Delsarte–Yudin bounds for 31 particles on the sphere S³ with the long-range repulsion −r³

N = 31 classical particles lie on the unit sphere in ℝ⁴, and r is the chord between two. The energy E sums −r³ over all 465 pairs, and E₀ is its minimum. Particles may coincide.

Bounds, including those on the energy's second difference in N, are rounded outwards (lower ones down, upper ones up) after allowing for numerical error, which can move even a round value. Gaps and the slack on the trial come from the printed bounds.

With t = x·y = 1 − r²/2, a pair has f(t) = −(2 − 2t)^(3/2). The zonal polynomials of S³ are P₁ = t, P₂ = (4t² − 1)/3, P₃ = 2t³ − t, P₄ = (16t⁴ − 12t² + 1)/5, P₅ = (16t⁵ − 16t³ + 3t)/3, … By the addition theorem, each structure factor S_k = 1 + (2/31) Σ_pairs P_k(t) is a sum of squares. For h = Σ c_k P_k,
E = 480.5 c₀ − 15.5 h(1) + Σ_pairs (f − h) + 15.5 Σ_(k≥1) c_k S_k,
so E₀ ≥ 480.5 c₀ − 15.5 h(1) if h ≤ f and c₁, c₂, … ≥ 0. Numerically f = −3.10 + 4.14 P₁ − 0.847 P₂ − 0.116 P₃ − 0.0362 P₄ − 0.0153 P₅ − 0.00768 P₆ + … The negative P₂ term rules out h = f.

Linear programs find h, and interval arithmetic proves h ≤ f. The dual optimum (uncertified) gives a particle w partners at each contact point t, and its first negative S_k shows the least degree worth trying next.
degree | t (w) with w ≥ 0.01 | f(t) | lower bound | next S_k ≤ −0.002 (k ≤ 20) | seconds
1 | −1 (15.5), 1 (14.5) | −8, 0 | −1922.01 | – | 0.02

The best of 300 descents puts the particles on 2 sites, to within r = 0.02: 1 site holding 16 and 1 site holding 15. Pairs of sites lie at t = −1 (×1). Its S_k start 0.032, 31, 0.032, 31, 0.032, 31. Its verified energy gives −1922.01 ≤ E₀ ≤ −1919.99. Random positions average −1443.5, so the correlation energy (the amount that the upper bound saves) is 476.5. Relative to the correlation energy, the gap is 0.42% at degree 1.

A short certificate is exactly
h = −4.0001 + 4 P₁,
with h ≤ f proved on 17 subintervals. It has h(1) = −0.0001 against f(1) = 0, so E₀ ≥ −1922.05. Its slack on the trial is 2.06. From unrounded values, S₁ supplies 97.7% of that. The table shares out the rest, assigning the trial's pairs to the nearest local minimum of f − h.
t | P₁ | f | h | pairs | share of slack
−1 | −1 | −8.0000 | −8.0001 | 240 | 1.2%
1 | 1 | 0 | −0.0001 | 225 | 1.1%

The same h gives E₀ ≥ −2.00005N² + 0.00005N for every N.
N | lower | trial's sites × occupancy | upper
29 | −1682.05 | 1×15 + 1×14 | −1679.99
30 | −1800.0435 | 2×15 | −1799.9999
31 | −1922.05 | 1×16 + 1×15 | −1919.99
32 | −2048.0496 | 2×16 | −2047.9999
33 | −2178.06 | 1×17 + 1×16 | −2175.99
With the best bounds for 31, this puts E₀(32) − 2E₀(31) + E₀(30) between −8.2 and −3.9.

Must particles come close? If all pairs have r ≥ r₀, h ≤ f is only needed there, and degree 20 gives E ≥ −1921.74 for r₀ = 0.02, E ≥ −1920.35 for r₀ = 0.05 and E ≥ −1915.49 for r₀ = 0.1. The last exceeds the upper bound, so every ground state has a pair with r < 0.1.